A Delsarte–Yudin test of an eigenspace embedding of the Tutte–Coxeter graph as a ground state of 1/r⁴ on S⁸

N = 30 classical particles lie on the unit sphere in ℝ⁹, and r is the chord between two. The energy E sums 1/r⁴ over all 435 pairs, and E₀ is its minimum. The candidate is the vertices of the Tutte–Coxeter graph, which is distance-regular with intersection array {3, 2, 2, 2; 1, 1, 1, 3}, projected on the eigenspace −2 of its adjacency matrix and normalized.

Bounds are rounded outwards (lower ones down, upper ones up). Unlike other decimals, differences from a bound (also as percentages) use its printed value.

A vertex has 3, 6, 12, 8 others at graph distances 1, 2, 3, 4. The eigenvalue equation for the inner products t_i at distance i reads 3t₁ = −2, 1 + 2t₂ = −2t₁, t₁ + 2t₃ = −2t₂, t₂ + 2t₄ = −2t₃, so they are −2/3, 1/6, 1/6, −1/4. Their squares sum to 10/3 over all vertices, which confirms the dimension 30/(10/3) = 9.

With t = x·y = 1 − r²/2, a pair has f(t) = 1/(2 − 2t)². The zonal polynomials of S⁸ are P₁ = t, P₂ = (9t² − 1)/8, P₃ = (11t³ − 3t)/8, P₄ = (143t⁴ − 66t² + 3)/80, P₅ = (39t⁵ − 26t³ + 3t)/16, … Decimals are calculated from unrounded values, and then rounded.
t | partners n | f | P₂ | P₃ | P₄ | P₅
−2/3 | 3 | 9/100 | 3/8 | −17/108 | 31/1296 | 23/648
−1/4 | 8 | 4/25 | −7/128 | 37/512 | −29/4096 | −391/16384
1/6 | 18 | 9/25 | −3/32 | −97/1728 | 331/20736 | 997/41472
So E/N = ½ Σ n f = 803/200. The candidate's structure factors S_k = 1 + Σ n P_k are S₁ = 0, S₂ = 0, S₃ = 55/576, S₄ = 18005/13824, S₅ = 74555/55296, so it's a 2-design. Any configuration's S_k are sums of squares, and for h = Σ c_k P_k,
2E/N = 30c₀ − h(1) + Σ n (f − h) + Σ_(k≥1) c_k S_k.
A bound needs h ≤ f and c₁, c₂, … ≥ 0.

Interpolating f at its own −2/3, −2/3, −1/4, −1/4, 1/6, 1/6 gives Newton coefficients 9/100, 27/250, 18/125, 504/3125, 864/3125, 33696/78125, and h = 0.365461 + (57029/68750) P₁ + (8888/8125) P₂ + (831312/859375) P₃ + (248832/446875) P₄ + (13824/78125) P₅. It proves E₀/N ≥ 3.4869, and misses the candidate by (c₃S₃ + c₄S₄ + c₅S₅)/2 ≈ 0.528.

In an ideal 3-design, the 29 partners would have Σt = −1, Σt² = 7/3, Σt³ = −1. Gauss quadrature puts them at the roots of 15t² + 6t − 1, that is at −0.5266, 0.1266, with weights 7.15, 21.85. Let h touch f nearby. The divided differences of f at −1/2, −1/2, 1/7, 1/7 are
order 0: 1/9, 1/9, 49/144, 49/144
order 1: 4/27, 77/216, 343/432
order 2: 35/108, 49/72
order 3: 539/972
Newton's products expand as
t + 1/2 = 1/2 + P₁
(t + 1/2)² = 13/36 + P₁ + (8/9) P₂
(t + 1/2)²(t − 1/7) = 5/84 + (117/308) P₁ + (16/21) P₂ + (8/11) P₃
So h = 1955/5832 + (295/432) P₁ + (518/729) P₂ + (98/243) P₃. The slack f − h = (49/972)(t + 1/2)²(t − 1/7)²(14 − 11t)/(1 − t)² is nonnegative on [−1, 1). Hence E₀/N ≥ (30c₀ − h(1))/2 = (30 × 1955/5832 − 307/144)/2, and
3.9623 ≤ E₀/N ≤ 4.0150.

These bounds differ by 0.0527, which is 2.3% of the 2.33 saved over random positions. Of the slack, 20.1% comes from t = −2/3, 39.6% from t = −1/4, 3.8% from t = 1/6 and 36.5% from S₃. The candidate is not a ground state: numerical descent reaches a verified E/N ≤ 4.0022, which is below the candidate's E/N by 0.0128, or 24% of the gap. So 3.9623 ≤ E₀/N ≤ 4.0022.

Lower degrees give 3.38 (degree 1, contacts at −0.034) and 3.75 (degree 2, contacts at −1, 0.048).